The anatomy of a DQG certificate for NSN⁺ with N1–S–N2 at 105°, (9e, 9o)

The model geometry is linear, with these bond lengths in Å: each N–S 1.50. From there the angle N1–S–N2 is set to 105°. H is the Coulomb Hamiltonian of 9 electrons in the 9 natural orbitals of a ²A₂ CASSCF/cc-pVDZ solution, with 10 inner orbitals (6 a₁, 1 b₁, 3 b₂) kept full. This finite model is defined by its integrals in double precision, and its lower bounds say nothing about the continuum.

Orbitals (C2v labels; main atomic weights):
1 (a₁): σ(N–S); N 2p 51%, S 3p 45%
2 (b₂): σ(N–S); N 2p 64%, S 3p 32%
3 (b₁): π(N–S); S 3p 54%, N 2p 44%
4 (a₁): nonbonding; N 2p 93%
5 (a₂): nonbonding π; N 2p 98%
6 (b₂): nonbonding; N 2p 99%
7 (b₁): π*(N–S); N 2p 55%, S 3p 44%
8 (a₁): σ*(N–S); N 2p 34%, S 3p 31%, S 3s 19%
9 (b₂): σ*(N–S); S 3p 55%, N 2p 27%

The determinant Φ with occupations |222210000⟩ and unpaired spins up lies at −505.7343 hartree. E is H's lowest doublet eigenvalue, in millihartree (mEh) from there, and −E will be called the correlation energy. Which spin and symmetry blocks of the D, Q and G conditions carry the lower bound, and which squares hold its slack?

Energy bounds are rounded outwards (lower ones down, upper ones up). The gaps and percentages that follow come from the printed numbers, except the channels' shares in Φ and Ψ, which are rounded to add up to 100%.

⟨H⟩ is linear in the one- and two-electron density matrices (the moments), so its minimum under conditions that every state obeys is a lower bound, here certified in interval arithmetic. The minimizing moments are called the optimum. With annihilators a, occupations n = a†a and their total N, ⟨B†B⟩ ≥ 0 for any linear combination B of monomials aa (D), a†a† (Q) or a†a (G). For aaa (T1) or a†aa (T2), the three-electron terms cancel in ⟨B†B + BB†⟩ ≥ 0. T2′ is ⟨B†B + CC†⟩ ≥ 0, where C is of type a†aa and B adds single annihilators to it. The moments are averaged over the doublet (Φ's and Ψ's below, too), and obey the sum rules ⟨S²⟩ = 3/4 and ⟨X(N − 9)⟩ = 0 for X = 1 or a†a. So the 9 electrons form 12 singlet and 24 triplet pairs, as do the 9 holes. The singlet operators are P(p,q) = (a_p↑a_q↓ + a_q↑a_p↓)/√2, P(p,p) = a_p↑a_p↓ and C(p,q) = (a†_p↑a_q↑ + a†_p↓a_q↓)/√2, and the triplets are represented by R(p,q) = a_p↑a_q↑ and M(p,q) = a†_p↑a_q↓. Each condition thus splits into a singlet and a triplet channel, which are matrices with a row for each operator.

Full CI (2,188 ²A₂ functions) gives a state Ψ with the leading weights |222210000⟩ 0.701, |222012000⟩ 0.171, |221210100⟩ 0.027, |221121000⟩ 0.016, |222101100⟩ 0.016, |221012100⟩ 0.014 and occupations 1.974, 1.973, 1.898, 1.564, 0.998, 0.438, 0.104, 0.026, 0.025. Another doublet lies only about 50 mEh higher, so an optimum may resemble a mixture of states more than Ψ. Ψ proves E ≤ −262.61 and is numerically exact, so a lower bound's gap to that is its own slack. DQG gives E ≥ −312.2 in 0.2 s, a gap of 49.59 mEh, or 19% of the correlation energy.

The multipliers found write H − L = Σ w B†B, with L the bound and w ≥ 0 in mEh, up to the sum rules and the spin average. So in Φ the squares add up to −L = 312.2 mEh. These are the largest, with the leading terms of each normalized B (all such details are uncertified).
block | terms of B that annihilate Φ | its other terms | w | ⟨B†B⟩ in Φ | product
G singlet B₂ | 0.36 C(2,8) − 0.35 C(4,6) − 0.32 C(5,7) + … | −0.26 C(6,4) − 0.19 C(7,5) + 0.18 C(5,3) + 0.06 C(8,2) + 0.05 C(9,1) + … | 1767 | 0.11 | 194
G singlet A₁ | 0.64 C(2,9) + 0.60 C(1,8) − 0.33 C(3,7) + … | −0.16 C(7,3) + 0.12 C(5,5) − 0.11 C(3,3) + 0.10 C(9,2) + 0.09 C(8,1) + … | 952 | 0.047 | 44.7
G triplet A₁ | 0.52 M(2,9) + 0.49 M(1,8) − 0.34 M(3,7) + … | −0.11 M(5,5) − 0.06 M(9,2) + 0.06 M(7,3) − 0.06 M(8,1) + … | 519 | 0.017 | 8.82
D singlet A₁ | 0.75 P(8,8) + 0.41 P(9,9) + 0.33 P(7,7) + … | 0.11 P(4,4) + 0.11 P(3,3) + 0.08 P(1,1) + 0.07 P(2,2) | 224 | 0.034 | 7.62
That is 82% of the sum.

In Ψ they add up to the gap, and the bound would be exact if every B annihilated Ψ. These are the largest there.
block | terms of B that annihilate Φ | its other terms | w | ⟨B†B⟩ in Ψ | product
G singlet B₂ | 0.36 C(2,8) − 0.35 C(4,6) − 0.32 C(5,7) + … | −0.26 C(6,4) − 0.19 C(7,5) + 0.18 C(5,3) + 0.06 C(8,2) + 0.05 C(9,1) + … | 1767 | 0.0035 | 6.18
G singlet A₁ | 0.64 C(2,9) + 0.60 C(1,8) − 0.33 C(3,7) + … | −0.16 C(7,3) + 0.12 C(5,5) − 0.11 C(3,3) + 0.10 C(9,2) + 0.09 C(8,1) + … | 952 | 0.0043 | 4.09
G triplet A₁ | 0.52 M(2,9) + 0.49 M(1,8) − 0.34 M(3,7) + … | −0.11 M(5,5) − 0.06 M(9,2) + 0.06 M(7,3) − 0.06 M(8,1) + … | 519 | 0.0051 | 2.65
G triplet A₁ | 0.46 M(8,8) + 0.46 M(2,9) + 0.36 M(1,8) + … | −0.04 M(9,2) + 0.04 M(5,5) − 0.04 M(8,1) + 0.01 M(6,2) + … | 392 | 0.0059 | 2.31
That is 31% of the sum.

Each channel's share of those two sums, over all its squares before rounding, and the bound without it:
channel | rows | in Φ | in Ψ | E ≥ without it | factor on the gap
D singlet | 45 | 7% | 8% | −322.6 | ×1.21
D triplet | 36 | < 1% | 6% | −315.1 | ×1.06
Q singlet | 45 | 4% | 5% | −321.3 | ×1.18
Q triplet | 36 | < 1% | 3% | −313.2 | ×1.02
G singlet | 81 | 82% | 53% | −2031 | ×35.7
G triplet | 81 | 7% | 25% | −344.8 | ×1.66

Without the G singlet, the optimum violates G, for example on orbitals 1, 2 [σ(N–S)] and 8, 9 [σ*(N–S)]. Take B₁ = a†₉↓a₈↓ and B₂ = a†₂↑a₁↑.
rounded mean of | Ψ | optimum
B₁†B₁ = n₈↓(1−n₉↓) = n₈↓ − n₈↓n₉↓ | 0.013 | 0.042
B₂†B₂ = n₁↑(1−n₂↑) = n₁↑ − n₁↑n₂↑ | 0.013 | 0.027
B₁†B₂ = a†₈↓a₉↓a†₂↑a₁↑ = a†₂↑a†₈↓a₉↓a₁↑ | −0.003 | −0.130
In the last column the cross term's size exceeds the Cauchy–Schwarz limit √(0.042×0.027) = 0.034. For B = B₁ + B₂, ⟨B†B⟩ = 0.042 + 0.027 − 2×0.130 = −0.191, against 0.020 in Ψ.

Without the G triplet, the optimum violates G, for example on orbitals 6 [nonbonding] and 7 [π*(N–S)]. For B = a†₆↑a₇↓, B†B = (1−n₆↑)n₇↓ = n₇↓ − n₆↑n₇↓ has the mean 0.030 in Ψ, but −0.011 in that optimum.

Without the D singlet, the optimum violates D, for example on orbitals 4, 6 [nonbonding]. Take B₁ = a₄↓a₄↑ and B₂ = a₆↓a₆↑.
rounded mean of | Ψ | optimum
B₁†B₁ = n₄↑n₄↓ | 0.761 | 0.650
B₂†B₂ = n₆↑n₆↓ | 0.198 | 0.112
B₁†B₂ = a†₄↑a†₄↓a₆↓a₆↑ | −0.382 | −0.335
In the last column the cross term's size exceeds the Cauchy–Schwarz limit √(0.650×0.112) = 0.270. For B = B₁ + 2B₂, ⟨B†B⟩ = 0.650 + 4×0.112 − 4×0.335 = −0.242, against 0.025 in Ψ.

Without the Q singlet, the optimum violates Q, for example on orbitals 2 [σ(N–S)] and 4, 6 [nonbonding]. Take B₁ = a†₆↑a†₆↓, B₂ = a†₄↑a†₄↓ and B₃ = a†₂↑a†₂↓.
rounded mean of | Ψ | optimum
B₁†B₁ = (1−n₆↑)(1−n₆↓) = 1 − n₆↑ − n₆↓ + n₆↑n₆↓ | 0.760 | 0.666
B₂†B₂ = (1−n₄↑)(1−n₄↓) = 1 − n₄↑ − n₄↓ + n₄↑n₄↓ | 0.197 | 0.144
B₃†B₃ = (1−n₂↑)(1−n₂↓) = 1 − n₂↑ − n₂↓ + n₂↑n₂↓ | 0.004 | 0.009
B₁†B₂ = a₆↓a₆↑a†₄↑a†₄↓ = a†₄↑a†₄↓a₆↓a₆↑ | −0.382 | −0.314
B₁†B₃ = a₆↓a₆↑a†₂↑a†₂↓ = a†₂↑a†₂↓a₆↓a₆↑ | 0.000 | −0.057
B₂†B₃ = a₄↓a₄↑a†₂↑a†₂↓ = a†₂↑a†₂↓a₄↓a₄↑ | 0.000 | −0.040
For B = B₁ + 2B₂ + 2B₃, the last column gives ⟨B†B⟩ = 0.666 + 4×0.144 + 4×0.009 − 4×0.314 − 4×0.057 − 8×0.040 = −0.526, against 0.036 in Ψ.

Without the D triplet, the optimum violates D, for example on orbitals 1, 2 [σ(N–S)] and 8, 9 [σ*(N–S)]. Take B₁ = a₉↑a₂↑ and B₂ = a₈↑a₁↑.
rounded mean of | Ψ | optimum
B₁†B₁ = n₂↑n₉↑ | 0.0061 | 0.0027
B₂†B₂ = n₁↑n₈↑ | 0.0067 | 0.0013
B₁†B₂ = a†₂↑a†₉↑a₈↑a₁↑ | −0.0050 | −0.0051
In the last column the cross term's size exceeds the Cauchy–Schwarz limit √(0.0027×0.0013) = 0.0019. For B = B₁ + B₂, ⟨B†B⟩ = 0.0027 + 0.0013 − 2×0.0051 = −0.0062, against 0.0028 in Ψ.

Dropping a single symmetry block of G gives these lower bounds, and factors on the gap.
symmetry | rows | singlet | triplet
A₁ | 23 | −584 (×6.48) | −338.8 (×1.54)
A₂ | 18 | −318.6 (×1.13) | −313.0 (×1.02)
B₁ | 18 | −319.3 (×1.14) | −312.8 (×1.01)
B₂ | 22 | −1874 (×32.5) | −317.0 (×1.10)

Adding three-index channels to DQG, one at a time:
added | rows | E ≥ | gap closed | seconds
T1 doublet | 240 | −297.5 | 30% | 0.3
T1 quartet | 84 | −297.6 | 29% | 0.2
T2′ doublet | 738 | −267.95 | 89% | 2.2
T2′ quartet | 324 | −292.9 | 39% | 0.4
all four | 1386 | −267.76 | 90% | 3.0